Ground state of 5 logarithmic charges on the interval (−1, 3) beside 3 fixed charges

5 classical unit charges move on the interval (−1, 3), with the pair energy −ln|x − x′|. Each also has the energy U(x) = −(1/2) ln|x + 1| − 2 ln|x| − ln|x − 3|, from a charge 1/2 fixed at −1, a charge 2 fixed at 0 and a charge 1 fixed at 3. Find the lowest energy E₀, and how many charges lie on each side of 0.

Bounds, including the cost of any other n, are rounded outwards (lower ones down, upper ones up). Gaps come from the printed bounds.

With the order fixed, and the number n of charges left of 0, every term is convex, so the energy lies above its tangent plane and a stationary point is that sector's minimum. Following Stieltjes, let y = Π(x − x_i). The force on x_i from the other mobile charges is y″/(2y′), and must equal U′ = −(1/2)/(x + 1) − 2/x − 1/(x − 3). So (x³ − 2x² − 3x)y″ + (7x² − 9x − 12)y′ vanishes at all 5 zeros of y, and is a multiple of y. The leading power fixes the factor as 55x + λ, with λ still free.

Moving 55xy to the left leaves a tridiagonal eigenvalue problem for λ:
1 ↦ −55x
x ↦ −48x² − 9x − 12
x² ↦ −39x³ − 22x² − 30x
x³ ↦ −28x⁴ − 39x³ − 54x²
x⁴ ↦ −15x⁵ − 60x⁴ − 84x³
x⁵ ↦ −85x⁵ − 120x⁴
The leading minors of λ minus this matrix, by the three-term recursion, are
λ
λ² + 9λ − 660
λ³ + 31λ² − 1902λ − 14520
λ⁴ + 70λ³ − 2799λ² − 107652λ + 823680
λ⁵ + 130λ⁴ − 951λ³ − 348504λ² − 1161936λ + 83571840
λ⁶ + 215λ⁵ + 8299λ⁴ − 555339λ³ − 25746576λ² + 178580880λ + 5620982400

The last has 6 real roots. Each gives a y with a different n, as isolating its zeros in interval arithmetic shows, so every sector is covered. Σx and E use the unrounded zeros.
λ | Σx | zeros | n | E, at least
−131.67 | −3.111 | −0.971, −0.851, −0.658, −0.428, −0.204 | 5 | 14.1805
−86.102 | −0.073 | −0.962, −0.807, −0.563, −0.285, 2.543 | 4 | 2.1933
−47.035 | 2.531 | −0.948, −0.74, −0.417, 1.954, 2.682 | 3 | −5.3662
−13.633 | 4.758 | −0.926, −0.624, 1.379, 2.182, 2.746 | 2 | −9.1093
16.457 | 6.764 | −0.878, 0.899, 1.648, 2.309, 2.784 | 1 | −9.380241
46.984 | 8.799 | 0.57, 1.185, 1.829, 2.401, 2.813 | 0 | −6.0516
Each sector attains its E, so −9.380241 ≤ E₀ ≤ −9.380240, with n = 1. Any other n costs at least 0.27 more. For n = 1, y ≈ x⁵ − 6.764x⁴ + 14.18x³ − 5.600x² − 11.47x + 8.363.

Cluster bounds, for comparison. Averaging over all subsets of m charges, E is 20/(m(m − 1)) times the mean energy of a subset in the weaker field tU, with t = (m − 1)/4. The same equation gives a subset's minimum. The last column is the gap per pair, relative to the unit coupling.
m | t | best positions | minimum | factor | lower bound | gap
2 | 1/4 | −0.867, 2.527 | −1.670503 | 10 | −16.706 | 73%
3 | 1/2 | −0.873, 1.505, 2.682 | −3.90189 | 10/3 | −13.007 | 36%
4 | 3/4 | −0.876, 1.1, 2.056, 2.748 | −6.50289 | 5/3 | −10.839 | 15%